When does a star of 2 + 1 + 2 relativistic bosons with masses 1, 3 and 6 collapse?

In the 3D continuum, H = Σ √(pᵢ² + mᵢ²) − GΣ mᵢmⱼ/rᵢⱼ, with ħ = c = 1. The bosons are 2 of mass 1 (A), 1 of mass 3 (B) and 2 of mass 6 (C). Bound G*, the coupling beyond which H has no lower bound.

Final and intermediate bounds are rounded outwards (lower ones down, upper ones up), with each t rounded up. Gaps come from the printed bounds.

1. Sharing out the pairs. By Kato's inequality, √(p² + m²) ≥ |p| ≥ 2/(πr) about any point. Split each pair's attraction between its two ends, and call a particle's total its load. Then H ≥ 0 if G times every load is at most 2/π. In units of G, the strengths total 1 for AA, 36 for CC, 6 for AB, 24 for AC and 36 for BC.
Split evenly, each A carries (1 + 0.5·6 + 0.5·24)/2 = 8, B carries (0.5·6 + 0.5·36) = 21 and C carries (36 + 0.5·24 + 0.5·36)/2 = 33. So G* ≥ 2/(π·33) ≥ 0.01929.
If A takes all of AB, A takes all of AC and B takes 0.67 of BC, each A carries (1 + 6 + 24)/2 = 15.5, B carries (0.67·36) = 24.12 and C carries (36 + 0.33·36)/2 = 23.94. So G* ≥ 2/(π·24.12) ≥ 0.02639.

2. A collapsing state. √(p² + m²) ≤ |p| + m, and e^(−ar) has ⟨|p|⟩ = 8a/(3π). Clouds from e^(−ar) and e^(−br) have ⟨1/r₁₂⟩ = ab(a² + 3ab + b²)/(a + b)³, which is 5a/8 at a = b. Put A in a state so wide that only its rest mass counts, B in e^(−3λr) and C in e^(−4λr). The kinetic energy is at most the rest mass plus 88λ/(3π). The attraction is Gλ times 36·5·4/8 + 36·3·4·(3² + 3·3·4 + 4²)/7³ ≥ 166.82. If that wins, ⟨H⟩ → −∞ as λ grows, so G* ≤ 88/(3π·166.82) ≤ 0.05598.

Result: 0.02639 ≤ G* ≤ 0.05598. Relative to the upper bound, 0.05598, the gaps are 65.5% (even split) and 52.9% (tuned split).

Below collapse, use √(p² + m²) ≥ t|p| + m√(1 − t²) with t ≥ πG·load/2, so that t|p| cancels each load. From above, ⟨√(p² + m²)⟩ ≤ √(⟨p²⟩ + m²). At G = 0.01, t = 0.244, 0.379, 0.377 puts the lowest energy above 2·√(1 − 0.244²) + 3·√(1 − 0.379²) + 12·√(1 − 0.377²) ≥ 15.830. Step 2's state at λ = 0.2 puts it below 2 + √(0.6² + 3²) + 2·√(0.8² + 6²) − 0.01·0.2·166.82 ≤ 16.832, against the rest mass 17.

Second case. The bosons are 2 of mass 1 (A), 1 of mass 4 (B) and 2 of mass 10 (C).

1. Sharing out the pairs. In units of G, the strengths total 1 for AA, 100 for CC, 8 for AB, 40 for AC and 80 for BC.
Split evenly, each A carries (1 + 0.5·8 + 0.5·40)/2 = 12.5, B carries (0.5·8 + 0.5·80) = 44 and C carries (100 + 0.5·40 + 0.5·80)/2 = 80. So G* ≥ 2/(π·80) ≥ 0.00795.
If A takes all of AB, A takes all of AC and B takes 0.75 of BC, each A carries (1 + 8 + 40)/2 = 24.5, B carries (0.75·80) = 60 and C carries (100 + 0.25·80)/2 = 60. So G* ≥ 2/(π·60) ≥ 0.01061.

2. A collapsing state. Put A in a state so wide that only its rest mass counts, B in e^(−2λr) and C in e^(−3λr). The kinetic energy is at most the rest mass plus 64λ/(3π). The attraction is Gλ times 100·5·3/8 + 80·2·3·(2² + 3·2·3 + 3²)/5³ = 306.54. If that wins, ⟨H⟩ → −∞ as λ grows, so G* ≤ 64/(3π·306.54) ≤ 0.02216.

Result: 0.01061 ≤ G* ≤ 0.02216. Relative to the upper bound, 0.02216, the gaps are 64.1% (even split) and 52.1% (tuned split).

At G = 0.007, t = 0.270, 0.660, 0.660 puts the lowest energy above 2·√(1 − 0.270²) + 4·√(1 − 0.660²) + 20·√(1 − 0.660²) ≥ 19.956. Step 2's state at λ = 0.8 puts it below 2 + √(1.6² + 4²) + 2·√(2.4² + 10²) − 0.007·0.8·306.54 ≤ 25.160, against the rest mass 26.

Third case. The bosons are 2 of mass 2 (A), 1 of mass 3 (B) and 2 of mass 6 (C).

1. Sharing out the pairs. In units of G, the strengths total 4 for AA, 36 for CC, 12 for AB, 48 for AC and 36 for BC.
Split evenly, each A carries (4 + 0.5·12 + 0.5·48)/2 = 17, B carries (0.5·12 + 0.5·36) = 24 and C carries (36 + 0.5·48 + 0.5·36)/2 = 39. So G* ≥ 2/(π·39) ≥ 0.01632.
If A takes 0.2 of AB, A takes all of AC and B takes 0.49 of BC, each A carries (4 + 0.2·12 + 48)/2 = 27.2, B carries (0.8·12 + 0.49·36) = 27.24 and C carries (36 + 0.51·36)/2 = 27.18. So G* ≥ 2/(π·27.24) ≥ 0.02337.

2. A collapsing state. Put A in e^(−2λr), B in e^(−3λr) and C in e^(−4λr). The kinetic energy is at most the rest mass plus 120λ/(3π). The attraction is Gλ times 4·5·2/8 + 36·5·4/8 + 12·2·3·(2² + 3·2·3 + 3²)/5³ + 48·2·4·(2² + 3·2·4 + 4²)/6³ + 36·3·4·(3² + 3·3·4 + 4²)/7³ ≥ 267.90. If that wins, ⟨H⟩ → −∞ as λ grows, so G* ≤ 120/(3π·267.90) ≤ 0.04753.

Result: 0.02337 ≤ G* ≤ 0.04753. Relative to the upper bound, 0.04753, the gaps are 65.7% (even split) and 50.8% (tuned split).

At G = 0.01, t = 0.428, 0.428, 0.427 puts the lowest energy above 4·√(1 − 0.428²) + 3·√(1 − 0.428²) + 12·√(1 − 0.427²) ≥ 17.177. Step 2's state at λ = 0.22 puts it below 2·√(0.44² + 2²) + √(0.66² + 3²) + 2·√(0.88² + 6²) − 0.01·0.22·267.90 ≤ 18.707, against the rest mass 19.